21 free fermions in a polyomino of 16 squares

· A B C D
E F G H I
J K L M N
O P · · ·

A to P are unit squares. Spinless fermions fill the lowest 21 levels λₙ of the continuum −∇² in their union, which has hard walls. Bound each level and the total energy. Is Weyl's two-term formula a bound?

Bounds are rounded outwards (lower ones down, upper ones up). Gaps and percentages come from the printed numbers.

With area 16, the Li–Yau bound on the sum is 2π×21²/16 ≥ 173.1. Cutting the region into rectangles, and freeing each side that isn't entirely wall, lowers every level. A rectangle's levels are π² times the sum of (half-waves/length)² along x and y:

piece | size | hard on | levels/π²
A | 1×1 | left, top | (1/2)² + (1/2)² = 1/2; too high: (1/2)² + (3/2)² = 5/2
BCDGHILMN | 3×3 | right, bottom, top | (1/6)² + (1/3)² = 5/36; (1/2)² + (1/3)² = 13/36; (1/6)² + (2/3)² = 17/36; (1/2)² + (2/3)² = 25/36; (5/6)² + (1/3)² = 29/36; (1/6)² + 1 = 37/36; (5/6)² + (2/3)² = 41/36; (1/2)² + 1 = 5/4; (7/6)² + (1/3)² = 53/36; (5/6)² + 1 = 61/36; (1/6)² + (4/3)² = 65/36; (7/6)² + (2/3)² = 65/36; too high: (1/2)² + (4/3)² = 73/36
EFJKOP | 2×3 | left, bottom | (1/4)² + (1/6)² = 13/144; (1/4)² + (1/2)² = 5/16; (3/4)² + (1/6)² = 85/144; (1/4)² + (5/6)² = 109/144; (3/4)² + (1/2)² = 13/16; (3/4)² + (5/6)² = 181/144; (1/4)² + (7/6)² = 205/144; (5/4)² + (1/6)² = 229/144; too high: (5/4)² + (1/2)² = 29/16

Hard partitions raise every level:

piece | size | levels/π²
ABCDFGHIKLMN | 4×3 | (1/4)² + (1/3)² = 25/144; (1/2)² + (1/3)² = 13/36; (1/4)² + (2/3)² = 73/144; (3/4)² + (1/3)² = 97/144; (1/2)² + (2/3)² = 25/36; (3/4)² + (2/3)² = 145/144; (1/4)² + 1 = 17/16; 1 + (1/3)² = 10/9; (1/2)² + 1 = 5/4; 1 + (2/3)² = 13/9; (3/4)² + 1 = 25/16; (5/4)² + (1/3)² = 241/144; (1/4)² + (4/3)² = 265/144; 1 + 1 = 2; (5/4)² + (2/3)² = 289/144; (1/2)² + (4/3)² = 73/36; (3/4)² + (4/3)² = 337/144; too high: (3/2)² + (1/3)² = 85/36
EJ | 1×2 | 1 + (1/2)² = 5/4; 1 + 1 = 2; too high: 1 + (3/2)² = 13/4
OP | 2×1 | (1/2)² + 1 = 5/4; 1 + 1 = 2; too high: (3/2)² + 1 = 13/4

Crouzeix–Raviart levels μₙ on triangles of diameter at most h give 1/λₙ ≤ 1/μₙ + (0.1893h)² (Liu). This proves λ₂₃ ≥ 22.5, which lets the Lehmann–Goerisch method turn 22 piecewise polynomial Ritz functions into lower bounds. Level by level, there are four lower bounds and two upper ones:

n | ≥ cut | ≥ enclosing 5×4 box | ≥ Liu | ≥ Lehmann | ≤ Ritz | ≤ partitioned
1 | 0.89 | 1.01 | 1.53 | 1.5436 | 1.5437 | 1.72
2 | 1.37 | 2.19 | 2.69 | 2.7067 | 2.7068 | 3.57
3 | 3.08 | 2.86 | 4.07 | 4.0921 | 4.0922 | 5.01
4 | 3.56 | 4.04 | 5.06 | 5.0860 | 5.0861 | 6.65
5 | 4.66 | 4.16 | 5.98 | 6.0378 | 6.0379 | 6.86
6 | 4.93 | 5.94 | 6.86 | 6.9120 | 6.9121 | 9.94
7 | 5.82 | 6.02 | 7.68 | 7.7474 | 7.7475 | 10.49
8 | 6.85 | 6.93 | 9.48 | 9.5826 | 9.5827 | 10.97
9 | 7.47 | 7.13 | 10.30 | 10.3980 | 10.3981 | 12.34
10 | 7.95 | 8.78 | 10.63 | 10.7416 | 10.7417 | 12.34
11 | 8.01 | 9.10 | 11.55 | 11.6803 | 11.6805 | 12.34
12 | 10.14 | 10.26 | 12.72 | 12.8847 | 12.8848 | 14.26
13 | 11.24 | 10.48 | 13.09 | 13.2525 | 13.2526 | 15.43
14 | 12.33 | 11.44 | 14.35 | 14.5604 | 14.5606 | 16.52
15 | 12.40 | 11.86 | 15.62 | 15.8365 | 15.8370 | 18.17
16 | 14.05 | 12.33 | 16.12 | 16.3719 | 16.3722 | 19.74
17 | 14.53 | 13.42 | 17.57 | 17.8498 | 17.8509 | 19.74
18 | 15.69 | 14.82 | 18.40 | 18.6972 | 18.6988 | 19.74
19 | 16.72 | 15.42 | 19.11 | 19.4332 | 19.4347 | 19.81
20 | 17.82 | 15.81 | 19.35 | 19.7391 | 19.7393 | 20.02
21 | 17.82 | 16.18 | 20.28 | 20.6412 | 20.6459 | 23.10

Below, bracketing sums the cut and partitioned columns, and the finer Liu row and the last row sum theirs. The other rows are separate runs. Rows with a polynomial degree use Lehmann–Goerisch and Ritz, on meshes that are plain or graded towards the re-entrant corners. Liu's totals are compared with the last upper bound.

method | size | total ≥ | total ≤ | gap/upper | time
bracketing | 3 and 3 pieces | 197 | 279 | 29% | –
Liu, h = 0.50 | 366 edges | 203.2 | – | 17% | 70 ms
Liu, h = 0.13 | 6072 edges | 242.4 | – | 1.4% | 0.8 s
degree 2 | 111 functions | no bound, as Ritz value 22 is 24.46 | 263.7 | – | 7 ms
degree 3 | 262 functions | 238.1 | 247.0 | 3.6% | 30 ms
degree 3, graded | 466 functions | 240.2 | 246.7 | 2.6% | 40 ms
degree 5, graded | 1916 functions | 245.794 | 245.807 | 0.0053% | 0.1 s

With perimeter 18, Weyl's (16λ − 18√λ)/(4π) = n − 1/2 gives 1.97, 3.19, 4.29, 5.35, 6.37, 7.37, 8.36, 9.33, 10.3, 11.2, 12.2, 13.1, 14.0, 15.0, 15.9, 16.8, 17.7, 18.6, 19.5, 20.4, 21.3. It is over 0.6% too high for n = 1, 2, 3, 4, 5, 6, 7, 10, 11, 12, 13, 14, 16, 20 and 21 and over 0.6% too low for n = 8, 9 and 17, so it bounds the levels from neither side. Its total is 252.